Lattice gas on a chain with the infinite-range repulsion 243(1/3)ʳ

Each site of an infinite chain holds at most one classical particle, and every pair at distance r costs V(r) = 243(1/3)ʳ. Bound the least energy per site, E₀, over all configurations of density θ = 4/9, 6/13, 7/12, 3/5 or 3/4.

Bounds, including those on the terms of a sum, are rounded outwards (lower ones down, upper ones up). Values marked “about” are rounded to the nearest, and percentages come from the printed numbers.

Number the particles along the chain. The distance from one to its k-th successor is an integer with mean k/θ. If a potential U is convex, Jensen's inequality says that it costs least when that distance takes only the two nearest integers. Summing over k gives Hubbard's lower bound. Here V is convex, with second differences 36, 12, 4, …, so take U = V.

At θ = 4/9, k = 1 to 4 cost at least (3U(2) + U(3))/4 = 22.5, (U(4) + U(5))/2 = 2, (U(6) + 3U(7))/4 ≥ 0.16666 and U(9) ≥ 0.01234 per particle. Each further 4 in k adds 9 to the distances, and all those terms add at least 0.00125. The sum, times θ, gives E₀ ≥ 10.969. Particles at ⌊k/θ⌋ repeat 101010100 and have just these distances, so they are a ground state, and the same series, rounded up, gives E₀ ≤ 10.970. Allowing real distances k/θ would give about 9.959, which is 9.2% below that, and keeping only k = 1 would give 10.000, or 8.8% below. The bound has a kink in θ wherever k/θ is an integer r, so the chemical potential jumps by Σ r[V(r−1) − 2V(r) + V(r+1)], here over r = 9, 18, …, which is about 0.148.

At θ = 6/13, k = 1 to 6 cost at least (5U(2) + U(3))/6 = 24, (2U(4) + U(5))/3 ≥ 2.333, (U(6) + U(7))/2 ≥ 0.222, (U(8) + 2U(9))/3 ≥ 0.020, (U(10) + 5U(11))/6 ≥ 0.0018 and U(13) ≥ 0.00015 per particle. Each further 6 in k adds 13 to the distances, and all those terms add at least 0.000016. The sum, times θ, gives E₀ ≥ 12.266. Particles at ⌊k/θ⌋ repeat 1010101010100 and have just these distances, so they are a ground state, and the same series, rounded up, gives E₀ ≤ 12.267. Allowing real distances k/θ would give about 11.434, which is 6.8% below that, and keeping only k = 1 would give 11.076, or 9.7% below. The jump in chemical potential is a sum over r = 13, 26, …, which is about 0.00264.

At θ = 7/12, k = 1 to 7 cost at least (2U(1) + 5U(2))/7 ≥ 42.4285, (4U(3) + 3U(4))/7 ≥ 6.4285, (6U(5) + U(6))/7 ≥ 0.9047, (U(6) + 6U(7))/7 ≥ 0.1428, (3U(8) + 4U(9))/7 ≥ 0.0229, (5U(10) + 2U(11))/7 ≥ 0.0033 and U(12) ≥ 0.00045 per particle. Each further 7 in k adds 12 to the distances, and all those terms add at least 0.000093. The sum, times θ, gives E₀ ≥ 29.126. Particles at ⌊k/θ⌋ repeat 110101101010 and have just these distances, so they are a ground state, and the same series, rounded up, gives E₀ ≤ 29.127. Allowing real distances k/θ would give about 25.424, which is 13% below that, and keeping only k = 1 would give 24.749, or 15% below. The jump in chemical potential is a sum over r = 12, 24, …, which is about 0.00732.

At θ = 3/5, k = 1 to 3 cost at least (U(1) + 2U(2))/3 = 45, (2U(3) + U(4))/3 = 7 and U(5) = 1 per particle. Each further 3 in k adds 5 to the distances, and all those terms add at least 0.219. The sum, times θ, gives E₀ ≥ 31.931. Particles at ⌊k/θ⌋ repeat 11010 and have just these distances, so they are a ground state, and the same series, rounded up, gives E₀ ≤ 31.932. Allowing real distances k/θ would give about 27.823, which is 13% below that, and keeping only k = 1 would give 27.000, or 15% below. The jump in chemical potential is a sum over r = 5, 10, …, which is about 6.72.

At θ = 3/4, k = 1 to 3 cost at least (2U(1) + U(2))/3 = 63, (U(2) + 2U(3))/3 = 15 and U(4) = 3 per particle. Each further 3 in k adds 4 to the distances, and all those terms add at least 1.012. The sum, times θ, gives E₀ ≥ 61.509. Particles at ⌊k/θ⌋ repeat 1110 and have just these distances, so they are a ground state, and the same series, rounded up, gives E₀ ≤ 61.510. Allowing real distances k/θ would give about 54.783, which is 11% below that, and keeping only k = 1 would give 47.250, or 23% below. The jump in chemical potential is a sum over r = 4, 8, …, which is about 16.4.